Frustrating spins 1/2 and 1 on a centred wheel with 6 spokes

Sites 1…6 have spin s = 1; site 7 has spin s = 1/2. H = Σ J Sᵢ·Sⱼ over 12 bonds:
J = 1 on 1–2, 1–6, 2–7, 3–4, 3–7, 4–5, 5–7, 6–7
J = x on 1–7, 2–3, 4–7, 5–6
As x rises from 0, bound the first point x* at which the ground state's total spin changes.

Bounds are rounded outwards (lower ones down, upper ones up), and the intercepts and slopes of the states' lines are rounded up. Percentages come from the printed bounds.

Write H = A + xB. For x ≤ 0, Lieb–Mattis applies to the sublattices {1,4,7} and {2,3,5,6}, of spins 2×1 + 1/2 = 5/2 and 4×1 = 4, so S = 3/2. Let E be the lowest energy with S = 3/2, and F that of the other 6 sectors. Certified diagonalization (<0.1 s) gives, at x = 0:
S | multiplets | energy ≥ | slope ⟨B⟩ ≤
1/2 | 51 | −7.626 | −0.042
3/2 | 76 | −8.312 | 2.305
5/2 | 69 | −6.642 | 2.579
7/2 | 44 | −4.619 | 2.273
9/2 | 20 | −1.870 | 2.442
The 2 sectors left out have energy ≥ 1.219.

Split B into solvable pieces, with S(…) summing spins:
  S₇·S(1,4) ≥ −(1/2)×(2 + 1) = −1.5
  S₂·S₃ ≥ −1×(1 + 1) = −2; likewise S₅·S₆
So B ≥ −1.5 − 2×2 = −5.5. By Weyl, F ≥ −7.626 − 5.5x while E's state at x = 0 gives E ≤ −8.311 + 2.305x, so x* ≥ 0.685/7.805 ≥ 0.0877.

E and F are concave, so they lie above their chords and below their states' lines ⟨A⟩ + x⟨B⟩. The spin holds while one of E's lines is under F's chords, and has changed once one of F's lines is under E's chords. A coarse scan first finds the spin changed at x = 0.5, so start there.
x = 0.5: E ≥ −7.444 with line −7.826 + 0.766x, and F ≥ −7.88 (S = 1/2) with line −7.317 − 1.124x.
  −8.311 + 2.305x minus F's chord is −0.685 at 0 and 0.7215 at 0.5, so x* ≥ 0.5×0.685/1.4065 ≥ 0.24.
  −7.317 − 1.124x minus E's chord is 0.995 at 0 and −0.435 at 0.5, so x* ≤ 0.5×0.995/1.43 ≤ 0.35.
x = 0.3: E ≥ −7.699 with line −8.203 + 1.686x, and F ≥ −7.713 (S = 1/2) with line −7.537 − 0.58x.
  −8.203 + 1.686x minus F's chord is −0.577 at 0 and 0.0158 at 0.3, so x* ≥ 0.3×0.577/0.5928 ≥ 0.2920.
  −7.537 − 0.58x minus E's chord is 0.775 at 0 and −0.012 at 0.3, so x* ≤ 0.3×0.775/0.787 ≤ 0.2955.
x = 0.294: E ≥ −7.7086 with line −8.2096 + 1.7045x, and F ≥ −7.7088 (S = 1/2) with line −7.5419 − 0.5671x.
  −8.2096 + 1.7045x minus F's chord is −0.5836 at 0 and 0.000323 at 0.294, so x* ≥ 0.294×0.5836/0.583923 ≥ 0.2938.
  −7.5419 − 0.5671x minus E's chord is 0.7701 at 0 and −0.0000274 at 0.294, so x* ≤ 0.294×0.7701/0.7701274 ≤ 0.2940.

So 0.2938 ≤ x* ≤ 0.2940. The width is 0.068% of the lower end, and Weyl's bound reached 30% of that end. To first order in x, S = 1/2 would cross at (−7.626 + 8.312)/(2.305 + 0.042) ≈ 0.292. Classical spins start to cant near 0.221. Further diagonalization finds a ground state with S = 1/2 at x = 0.295, 0.5, 1, 1.5, 2 and 3; S = 3/2 at x = 5 and 10.